Casimir bounds for Ni₁₂ as a hexagonal antiprism

All 12 sites are Ni²⁺ (s = 1). H = Σ J Sᵢ·Sⱼ over 24 bonds (model values, cm⁻¹):
J = −8 on 1–2, 1–6, 2–3, 3–4, 4–5, 5–6, 7–8, 7–12, 8–9, 9–10, 10–11, 11–12
J = 4 on 1–7, 1–8, 2–8, 2–9, 3–9, 3–10, 4–10, 4–11, 5–11, 5–12, 6–7, 6–12
Bound E₀, the lowest of its 531,441 energies, by splitting H into solvable pieces.

Bounds are rounded outwards (lower ones down, upper ones up). Gaps, the slack and its shares come from the printed numbers.

If H is a sum of pieces, E₀ is at least the sum of their lowest eigenvalues. S(A) sums the spins on the sites A, so S(A)² = Σ s(s+1) + 2Σ Sᵢ·Sⱼ. Two such spins of sizes a and b, coupled to c (written a ⊗ b → c), have S(A)·S(B) = [c(c+1) − a(a+1) − b(b+1)]/2. Images are under the 24 symmetries generated by (2 6)(3 5)(7 8)(9 12)(10 11), (1 2 3 4 5 6)(7 8 9 10 11 12) and (1 7 6 12 5 11 4 10 3 9 2 8).

Minimizing each bond, E₀ ≥ −12×8×1×1 − 12×4×1×(1 + 1) = −192. That would need S₁·S(7,8) = −2×2 = −4, below its minimum −3.

A star is a site with some of its neighbours. A linear program shares the couplings among stars:
  2 S₁·S(7,8) ≥ −2×1×(2 + 1) = −6 [12 images]
  −8 S₁·S₂ ≥ −8×1×1 = −8 [12 images]
Pairs in several pieces get their full J: 2×2 = 4 on 1–7 (and pairs equivalent by symmetry). So E₀ ≥ −12×6 − 12×8 = −168. Triangles such as S(1,2,8)² gain nothing. Bicliques such as S(1,7)·S(6,8) gain nothing.

Any state's mean energy bounds E₀ from above. A collinear state with 7…12 down satisfies every bond and gives −12×8 − 12×4 = −144. In a coupled state Sᵢ acts as gᵢS(A) (projection theorem), with g = 1 at first. Joining A to B adds the energy K times the product S(A)·S(B), where K = Σ J gᵢgⱼ over the bonds between them:
  Align S(1…6) to 6: g = 1/6, inner bonds −6×8×1 = −48.
  Align S(7…12) to 6: g = 1/6, inner bonds −6×8×1 = −48.
  S(1…6) with S(7…12), 6 ⊗ 6 → 0: product (0 − 42 − 42)/2 = −42, K = 12×4×(1/6)×(1/6) = 4/3, energy −56.
So E₀ ≤ −2×48 − 56 = −152, with S = 0.

method | certified E₀ | relative gap to −156.40
24 bonds | ≥ −192.00 | 23%
+ 132 stars | ≥ −168.00 | 7.4%
+ 12 triangles | ≥ −168.00 | 7.4%
+ 12 bicliques | ≥ −168.00 | 7.4%
+ mixtures of S(A)², S(B)², S(A)·S(B) on pairs, ≤ 6 connected sites, stars or bicliques (<0.1 s) | ≥ −168.00 | 7.4%
SDP, ⟨O†O⟩ ≥ 0 for O linear in the spins (6 moments, <0.1 s) | ≥ −288.01 | 84%
SDP, O quadratic (126 moments, 0.2 s) | ≥ −156.90 | 0.32%
collinear | ≤ −144.00 | 7.9%
coupled | ≤ −152.00 | 2.8%
matrix-product state (80 multiplets kept, S = 0, 0.7 s) | ≤ −156.40 | 0

Uncertified ⟨Sᵢ·Sⱼ⟩, averaged over images, in the matrix-product state (coupled state in brackets): 0.973 (1.000) on 1–2, −1.312 (−1.167) on 1–7. The last split's slack, −156.4 + 168 = 11.6, divides among its pieces by how far their means in that state (from unrounded correlations) exceed their minima:
piece | mean | minimum | share with images
2 S₁·S(7,8) | −5.247 | −6 | 78%
−8 S₁·S₂ | −7.786 | −8 | 22%